A sum of squares for the Hubbard model on a triangle with a tail

The operator cᵢσ removes an electron of spin σ, with nᵢσ = c†ᵢσcᵢσ and nᵢ = nᵢ↑ + nᵢ↓. Summing over both spins, over all sites and over the bonds 1–2, 1–3, 2–3, 3–4, H = −Σ t(c†ᵢσcⱼσ + h.c.) + Σ U nᵢ↑nᵢ↓. There are N particles. Enclose the lowest eigenvalue E₀ for
  t = −2 on 1–2 and 3 elsewhere; U = 2; N = 2

Bounds are rounded outwards (lower ones down, upper ones up). Unless stated otherwise, percentages come from the rounded numbers as printed.

The aim is to write the energy as a constant plus squares A†A, whose means cannot be negative. H is unchanged by complex conjugation, ↑ ↔ ↓ and the site permutation (1 2). Average the ground state over the group that these generate, and write ≃ between operators that then have equal means. Then H ≃ 8c†₁↑c₂↑ − 24c†₁↑c₃↑ − 12c†₃↑c₄↑ + 4n₁↑n₁↓ + 2n₃↑n₃↓ + 2n₄↑n₄↓. Take
  A₁ = 16c₁↑ + 5c₂↑ − 10c₃↑ − n₃↓c₃↑
    A₁†A₁ = 256n₁↑ + 25n₂↑ + 100n₃↑ + 21n₃↑n₃↓ + (80c†₁↑c₂↑ − 160c†₁↑c₃↑ − 50c†₂↑c₃↑ − 16n₃↓c†₁↑c₃↑ − 5n₃↓c†₂↑c₃↑ + h.c.) ≃ 281n₁↑ + 100n₃↑ + 160c†₁↑c₂↑ − 420c†₁↑c₃↑ + 21n₃↑n₃↓ − 42n₃↑c†₁↓c₃↓
  A₂ = 8n₃↑ − 12c†₃↑c₄↑ + n₃↑n₃↓ − n₄↑n₄↓
    A₂†A₂ = 64n₃↑ + 144n₄↑ + 17n₃↑n₃↓ − 144n₃↑n₄↑ + n₄↑n₄↓ − 16n₃↑n₄↑n₄↓ − 2n₃↑n₃↓n₄↑n₄↓ − (96c†₃↑c₄↑ + 12n₃↓c†₃↑c₄↑ + h.c.) ≃ 64n₃↑ + 144n₄↑ − 192c†₃↑c₄↑ + 17n₃↑n₃↓ − 144n₃↑n₄↑ + n₄↑n₄↓ − 24n₃↑c†₃↓c₄↓ − 16n₃↑n₄↑n₄↓ − 2n₃↑n₃↓n₄↑n₄↓
  A₃ = 2c†₁↓c†₃↑ + 2c†₂↓c†₃↑ − 3c†₃↑c†₃↓ − 2c†₃↑c†₄↓ (a Q condition, as squares of pairs c†c† are called)
    A₃†A₃ = 21 − 4n₁↓ − 4n₂↓ − 21n₃↑ − 9n₃↓ − 4n₄↓ + 4n₁↓n₃↑ + 4n₂↓n₃↑ + 9n₃↑n₃↓ + 4n₃↑n₄↓ − (4c†₁↓c₂↓ + 6c†₁↓c₃↓ + 4c†₁↓c₄↓ + 6c†₂↓c₃↓ + 4c†₂↓c₄↓ + 6c†₃↓c₄↓ − 4n₃↑c†₁↓c₂↓ − 6n₃↑c†₁↓c₃↓ − 4n₃↑c†₁↓c₄↓ − 6n₃↑c†₂↓c₃↓ − 4n₃↑c†₂↓c₄↓ − 6n₃↑c†₃↓c₄↓ + h.c.) ≃ 21 − 8n₁↑ − 30n₃↑ − 4n₄↑ − 8c†₁↑c₂↑ − 24c†₁↑c₃↑ − 16c†₁↑c₄↑ − 12c†₃↑c₄↑ + 8n₁↑n₃↓ + 9n₃↑n₃↓ + 4n₃↑n₄↓ + 8n₃↑c†₁↓c₂↓ + 24n₃↑c†₁↓c₃↓ + 16n₃↑c†₁↓c₄↓ + 12n₃↑c†₃↓c₄↓
  A₄ = 2c†₃↑c₁↓ + 2c†₃↑c₂↓ − 3c†₃↑c₃↓ + 2c†₃↑c₄↓ (a G condition, as squares of one-body operators are called)
    A₄†A₄ = 4n₁↓ + 4n₂↓ + 9n₃↓ + 4n₄↓ − 4n₁↓n₃↑ − 4n₂↓n₃↑ − 9n₃↑n₃↓ − 4n₃↑n₄↓ + (4c†₁↓c₂↓ − 6c†₁↓c₃↓ + 4c†₁↓c₄↓ − 6c†₂↓c₃↓ + 4c†₂↓c₄↓ − 6c†₃↓c₄↓ − 4n₃↑c†₁↓c₂↓ + 6n₃↑c†₁↓c₃↓ − 4n₃↑c†₁↓c₄↓ + 6n₃↑c†₂↓c₃↓ − 4n₃↑c†₂↓c₄↓ + 6n₃↑c†₃↓c₄↓ + h.c.) ≃ 8n₁↑ + 9n₃↑ + 4n₄↑ + 8c†₁↑c₂↑ − 24c†₁↑c₃↑ + 16c†₁↑c₄↑ − 12c†₃↑c₄↑ − 8n₁↑n₃↓ − 9n₃↑n₃↓ − 4n₃↑n₄↓ − 8n₃↑c†₁↓c₂↓ + 24n₃↑c†₁↓c₃↓ − 16n₃↑c†₁↓c₄↓ + 12n₃↑c†₃↓c₄↓
  (Σn − 2) ≃ −2 + 4n₁↑ + 2n₃↑ + 2n₄↑, whose mean is 0
Let W = A₁†A₁ + A₂†A₂ + A₃†A₃ + A₄†A₄ − 72(Σn − 2), and compare it with the energy term by term:
operator | coefficient in W | in 20H
c†₁↑c₂↑ | 160 − 8 + 8 = 160 | 160
c†₁↑c₃↑ | −420 − 24 − 24 = −468 | −480
c†₃↑c₄↑ | −192 − 12 − 12 = −216 | −240
n₁↑n₁↓ | 0 | 80
n₃↑n₃↓ | 21 + 17 + 9 − 9 = 38 | 40
n₄↑n₄↓ | 1 | 40
n₁↑ | 281 − 8 + 8 − 72·4 = −7 | 0
n₃↑c†₁↓c₃↓ | −42 + 24 + 24 = 6 | 0
n₃↑ | 100 + 64 − 30 + 9 − 72·2 = −1 | 0
n₃↑n₄↑n₄↓ | −16 | 0
n₄↑ | 144 − 4 + 4 − 72·2 = 0 | 0
n₃↑n₄↑ | −144 | 0
n₃↑c†₃↓c₄↓ | −24 + 12 + 12 = 0 | 0
n₃↑n₃↓n₄↑n₄↓ | −2 | 0
n₁↑n₃↓ | 8 − 8 = 0 | 0
n₃↑c†₁↓c₂↓ | 8 − 8 = 0 | 0
c†₁↑c₄↑ | −16 + 16 = 0 | 0
n₃↑c†₁↓c₄↓ | 16 − 16 = 0 | 0
n₃↑n₄↓ | 4 − 4 = 0 | 0
1 | 21 − 72·(−2) = 165 | 0
So 20H ≃ W − 165 + 7n₁↑ + n₃↑ − 12c†₁↑c₃↑ − 24c†₃↑c₄↑ + 80n₁↑n₁↓ + 2n₃↑n₃↓ + 144n₃↑n₄↑ + 39n₄↑n₄↓ − 6n₃↑c†₁↓c₃↓ + 16n₃↑n₄↑n₄↓ + 2n₃↑n₃↓n₄↑n₄↓. As ⟨W⟩ ≥ 0 and products of n's have means in [0, 1] and the other terms in [−½, ½], E₀ ≥ (−165 − 6 − 12 − 3)/20 = −93/10 = −9.3.

For an upper bound, fill the orbital (2, 2, 4, 3) with both spins. Then γᵢⱼ = ⟨c†ᵢcⱼ⟩ for one spin is the sum of vᵢvⱼ/|v|² over the orbitals v, so γ₁₁ = γ₂₂ = γ₁₂ = 4/33, γ₃₃ = 16/33, γ₄₄ = 3/11, γ₁₃ = γ₂₃ = 8/33, γ₃₄ = 4/11. By Wick's theorem, ⟨nᵢnⱼ⟩ = γᵢᵢγⱼⱼ − γᵢⱼ², without the last term for opposite spins, so ⟨n₁↑n₁↓⟩ = ⟨n₂↑n₂↓⟩ = 16/1089, ⟨n₃↑n₃↓⟩ = 256/1089, ⟨n₄↑n₄↓⟩ = 9/121. This gives 8·(4/33) − 24·(8/33) − 12·(4/11) = −304/33 from the hopping and 4·(16/1089) + 2·(256/1089) + 2·(9/121) = 82/121 from the interaction. So ⟨H⟩ = −3098/363 ≤ −8.5344.

Hence −9.3 ≤ E₀ ≤ −8.5344, a gap of 8.3% of the energy that the trial state gains by hopping (9.212). Numerically (uncertified) E₀ ≈ −8.6075, so the lower bound has 90% of the slack. Of the unrounded lower bound's slack in the ground state, in shares rounded to add up, the squares in turn hold 1%, 2%, 2%, under 1%, and the leftover terms 95%.